A one-dimensional mixture of four Bose gases with contact repulsion

Spinless particles fill an infinite line, with ħ = 1, total density 1 and pair potentials λc δ(x − x′). We bound the ground-state energy per particle, E, at λ = 0.05, 0.1, 1 and 10.

Species | Density | Mass | c with A | c with B | c with C | c with D
A (boson) | 0.5 | 1 | 6 | 1 | 3 | 4
B (boson) | 0.3 | 1 | 1 | 2 | 1 | 0
C (boson) | 0.1 | 1 | 3 | 1 | 8 | 3
D (boson) | 0.1 | 1 | 4 | 0 | 3 | 5

Bounds on E and e(γ) are rounded outwards (lower ones down, upper ones up). Gaps come from the printed numbers.

A Lieb–Liniger gas of density n, inverse mass μ and coupling g has the energy density μn³e(γ)/2, with γ = g/(μn). Here e rises from γ at weak coupling to π²/3, and is enclosed from its integral equation, at the unrounded γ. The lowest state of any symmetry is bosonic, so this is a lower bound for any set of species that share μ and g. Split H into such pieces, where the μ's of those that hold a species add to at most its 1/mass, and the g's of those that hold a pair to at most its λc. The pieces' energies add to a lower bound.

λ | Piece | n | μ | g | γ | e(γ) ≥ | Energy
0.05 | ABC | 0.9 | 0.23 | 0.05 | 0.242 | 0.19492 | 0.016341
0.05 | ACD | 0.7 | 0.34 | 0.1 | 0.420 | 0.31591 | 0.018421
0.05 | AD | 0.6 | 0.3 | 0.1 | 0.556 | 0.39957 | 0.012946
0.05 | CD | 0.2 | 0.21 | 0.05 | 1.19 | 0.72902 | 0.000612
0.05 | A | 0.5 | 0.13 | 0.05 | 0.769 | 0.52064 | 0.004230
0.05 | B | 0.3 | 0.77 | 0.05 | 0.216 | 0.17673 | 0.001837
0.05 | C | 0.1 | 0.22 | 0.2 | 9.09 | 2.2421 | 0.000247
So E ≥ 0.05463.
0.1 | ABC | 0.9 | 0.23 | 0.1 | 0.483 | 0.35555 | 0.02981
0.1 | ACD | 0.7 | 0.34 | 0.2 | 0.840 | 0.55839 | 0.03256
0.1 | AD | 0.6 | 0.3 | 0.2 | 1.11 | 0.69236 | 0.02243
0.1 | CD | 0.2 | 0.28 | 0.1 | 1.79 | 0.97338 | 0.00109
0.1 | A | 0.5 | 0.13 | 0.1 | 1.54 | 0.87784 | 0.00713
0.1 | B | 0.3 | 0.77 | 0.1 | 0.433 | 0.32404 | 0.00337
0.1 | C | 0.1 | 0.15 | 0.4 | 26.7 | 2.8493 | 0.00021
So E ≥ 0.0966.
1 | ABC | 0.9 | 0.34 | 1 | 3.27 | 1.420 | 0.1760
1 | ACD | 0.7 | 0.41 | 2 | 6.97 | 2.038 | 0.1433
1 | AD | 0.6 | 0.247 | 2 | 13.5 | 2.508 | 0.0669
1 | CD | 0.2 | 0.25 | 0.93 | 18.6 | 2.688 | 0.0027
1 | A | 0.5 | 0.003 | 1 | 667 | 3.270 | 0.0006
1 | B | 0.3 | 0.66 | 1 | 5.05 | 1.777 | 0.0158
1 | D | 0.1 | 0.093 | 0.07 | 7.53 | 2.099 | 0.0001
So E ≥ 0.405. Unused coupling: CC 4.07, CD 0.07.
10 | ABC | 0.9 | 1 | 10 | 11.1 | 2.383 | 0.8686
10 | D | 0.1 | 1 | 50 | 500 | 3.263 | 0.0016
So E ≥ 0.870. Unused coupling: AA 50, AC 20, AD 40, BB 10, CC 70, CD 30.

From above, a group of species shares one Lieb–Liniger wavefunction, with μ averaged over its particles and g over its pairs. Groups that overlap are independent, and add the mean field λc n n′ for each two of their species. Separate domains divide the line; n is then the density inside one, and its energy is weighted by its share.

λ | Group | Domain (share) | n | μ | g | γ | e(γ) ≤ | Energy
0.05 | AD | 1 (1) | 0.6 | 1 | 13/48 | 0.451 | 0.33577 | 0.036263
0.05 | B | 1 (1) | 0.3 | 1 | 0.1 | 0.333 | 0.25883 | 0.003494
0.05 | C | 1 (1) | 0.1 | 1 | 0.4 | 4.00 | 1.5845 | 0.000792
Mean field adds 0.018000, so E ≤ 0.05855.
0.1 | ACD | 1 (1) | 0.7 | 1 | 239/490 | 0.697 | 0.4810 | 0.08249
0.1 | B | 1 (1) | 0.3 | 1 | 0.2 | 0.667 | 0.4641 | 0.00627
Mean field adds 0.01800, so E ≤ 0.1068.
1 | ACD | 1 (1) | 0.7 | 1 | 239/49 | 6.97 | 2.039 | 0.3497
1 | B | 1 (1) | 0.3 | 1 | 2 | 6.67 | 2.004 | 0.0271
Mean field adds 0.1800, so E ≤ 0.557.
10 | AC | 1 (0.68) | 15/17 | 1 | 470/9 | 59.2 | 3.079 | 0.7191
10 | B | 2 (0.32) | 15/16 | 1 | 20 | 21.3 | 2.755 | 0.3632
10 | D | 2 (0.32) | 5/16 | 1 | 50 | 160 | 3.210 | 0.0157
So E ≤ 1.098.

Method | λ = 0.05 | λ = 0.1 | λ = 1 | λ = 10
E ≥, pieces of one species (0.03 s per λ) | 0.03150 | 0.0540 | 0.182 | 0.244
E ≥, pieces of up to two species (0.1 s) | 0.04961 | 0.0869 | 0.343 | 0.642
E ≥, pieces of up to three species (0.1 s) | 0.05463 | 0.0966 | 0.405 | 0.870
E ≥, pieces of up to four species (0.1 s) | 0.05463 | 0.0966 | 0.405 | 0.870
E ≤, all independent | 0.05951 | 0.1101 | 0.743 | 5.845
E ≤, one group | 0.06205 | 0.1157 | 0.667 | 1.443
E ≤, all apart | 0.09229 | 0.1674 | 0.804 | 1.485
E ≤, best grouping | 0.05855 | 0.1068 | 0.557 | 1.098
best gap/upper bound | 6.7% | 9.6% | 27% | 21%